From density inequalities to an energy bound: Ac³⁺

The actinium ion Ac³⁺ has 86 electrons and a fixed nucleus, with H = Σᵢ(−½∇ᵢ² − 89/rᵢ) + W (continuum, nonrelativistic, atomic units), where W sums 1/rᵢⱼ over 3655 pairs. A state with density ρ has kinetic energy T ≥ K∫ρ^(5/3) with K = 2.235 (Lieb–Thirring, with Frank, Hundertmark, Jex and Nam's constant), and ⟨W⟩ ≥ D(ρ) − C∫ρ^(4/3) with C = 1.68 (Lieb–Oxford), where D is the Hartree energy. Use them to bound Ac³⁺'s lowest energy E.

Bounds are rounded outwards (lower ones down, upper ones up). Gaps and percentages come from the printed numbers.

The Hartree–Fock determinant [Xe] 4f¹⁴ 5d¹⁰ 6s² 6p⁶ ¹S gives E ≤ −23721. It has T = 23721 against K∫ρ^(5/3) = 17645, and a repulsion 408 below its Hartree energy against the allowance C∫ρ^(4/3) = 894 (ρ spherically averaged). So Lieb–Thirring gives away 6076, or 26% of T, and Lieb–Oxford 486.

Without W, Lieb–Thirring gives E ≥ −1.471 × 89² × 86^(1/3) ≥ −51432, where the exact shells give −89²(2/2 + 8/8 + 18/18 + 32/32 + 26/50) ≥ −35803. To keep W, use D(ρ) ≥ ∫Vρ − D(σ), which drops D(ρ − σ) ≥ 0. Here σ is a sum of Gaussians of charges q and radii a, with the potential V = Σq erf(r/a)/r. Then E ≥ 86μ − D(σ) + ∫min[Kρ^(5/3) − Cρ^(4/3) − (89/r − V + μ)ρ], minimized over ρ at each point. With (q, a) = (2.3, 0.011), (12.3, 0.052), (33.3, 0.17), (36.8, 0.55) and μ = −2.8, E ≥ −36106. That is still 303 below the bare shells.

Instead, apply Lieb–Thirring only to a share ε of T, just to tame the concave term, and keep the rest exact. As f(ρ) = εKρ^(5/3) − Cρ^(4/3) ≥ −C²ρ/(4εK), that costs about εT + 86C²/(4εK) = 23721ε + 27.2/ε, which suggests ε ≈ 0.034. The full bound is best at ε = 0.033, which leaves 86 electrons in h = −0.4835∇² − 89/r + V − C²/(0.132K), a shift of about 9.57. Then (q, a) = (1.2, 0.0097), (5.7, 0.039), (15.8, 0.11), (36.2, 0.3), (25.9, 0.97) gives D(σ) ≤ 9247.45 (the unrounded sum of self-energies near 59.2, 332, 905, 1743, 276 and cross terms near 192, 194, 163, 36.2, 871, 770, 172, 2020, 473, 1042) and, per electron, the lower bounds 1s² −3543.91, 2s² −614.05, 2p⁶ −592.63, 3s² −158.50, 3p⁶ −148.34, 3d¹⁰ −129.54, 4s² −45.82, 4p⁶ −41.28, 4d¹⁰ −32.88, 4f¹⁴ −21.30, 5s² −17.62, 5p⁶ −15.93, 5d¹⁰ −13.04, 6s² −11.28, 6p⁶ −10.91, so E ≥ −15689.70 − 9247.45 ≥ −24938.

A better line under f is a tangent to its convex envelope g, taken at the local value of σ: f(ρ) ≥ g(σ) + g′(σ)(ρ − σ). For ε = 0.049, g = f above ρ = (C/(2εK))³ = 451, where the determinant has about 22 electrons. Now h = −0.4755∇² − 89/r + V + g′(σ), with (q, a) = (0.19, 0.0052), (1.2, 0.012), (5.6, 0.041), (15.8, 0.11), (36.5, 0.3), (25.4, 0.96). The tables give its terms at a few radii (adding V's parts as rounded), and then its filled levels beside the unscreened ones.

r | σ | V | g′(σ)
0.01 | 84400 | 19 + 91 + 151 + 162 + 137 + 30 = 590 | 253
0.03 | 11000 | 6 + 40 + 131 + 158 + 137 + 30 = 502 | 40.5
0.1 | 1190 | 2 + 12 + 56 + 127 + 132 + 30 = 359 | −3.24
0.3 | 95.2 | 0.6 + 4.0 + 18.7 + 52.7 + 102.5 + 28.9 = 207.4 | −6.44
1 | 1.75 | 0.2 + 1.2 + 5.6 + 15.8 + 36.5 + 21.8 = 81.1 | −6.44
3 | under 0.001 | 0.06 + 0.40 + 1.87 + 5.27 + 12.17 + 8.47 = 28.24 | −6.44

subshell | electrons | −89²/(1.902n²) | determinant's orbital energy | level ≥
1s | 2 | −4165 | −3470 | −3404.25
2s | 2 | −1041 | −604 | −595.88
2p | 6 | −1041 | −583 | −577.19
3s | 2 | −463 | −153 | −153.51
3p | 6 | −463 | −143 | −144.37
3d | 10 | −463 | −124 | −127.23
4s | 2 | −260 | −39.8 | −42.27
4p | 6 | −260 | −35.1 | −38.01
4d | 10 | −260 | −26.4 | −29.99
4f | 14 | −260 | −14.3 | −18.73
5s | 2 | −167 | −9.62 | −14.43
5p | 6 | −167 | −7.76 | −12.82
5d | 10 | −167 | −4.48 | −10.01
6s | 2 | −116 | −2.27 | −8.21
6p | 6 | −116 | −1.67 | −7.85

With D(σ) ≤ 9307.94 (the unrounded sum of self-energies near 2.77, 47.9, 305, 905, 1772, 268 and cross terms near 19.7, 29.1, 30.8, 26.1, 5.67, 177, 193, 165, 35.8, 850, 762, 167, 2037, 469, 1040) and ∫[σg′(σ) − g(σ)] ≤ 332.77, E ≥ −15053.06 − 9307.94 − 332.77 ≥ −24694. Other shares, with σ refitted, give:

ε | constant shift: E ≥ | tangent: E ≥ | gain
0.01 | −26269 | −26264 | 5
0.02 | −25152 | −25099 | 53
0.1 | −26181 | −24900 | 1281
0.2 | −29284 | −25551 | 3733

Evaluating each step in the determinant splits the gap (uncertified):

step | constant, ε = 0.033 | tangent, ε = 0.049
Lieb–Oxford | 486 | 486
Lieb–Thirring on εT | 201 | 298
replacing f by a line | 511 | 176
D(ρ − σ) | 2 | 2
the rest (orbital relaxation, mesh and rounding) | 17 | 11

The pointwise, constant and tangent bounds miss the determinant by 52%, 5.1% and 4.1% of its energy. In the last, Lieb–Oxford causes 50% of the gap. The bound −24694 closes 92% of the bare shells' gap. Onsager's smearing, which needs no share of T, gives the best bound, E ≥ −24117. The pointwise, constant and tangent bounds took 0.5, 1 and 8 seconds, but the constant one started from the σ of Onsager's bound, which took 7.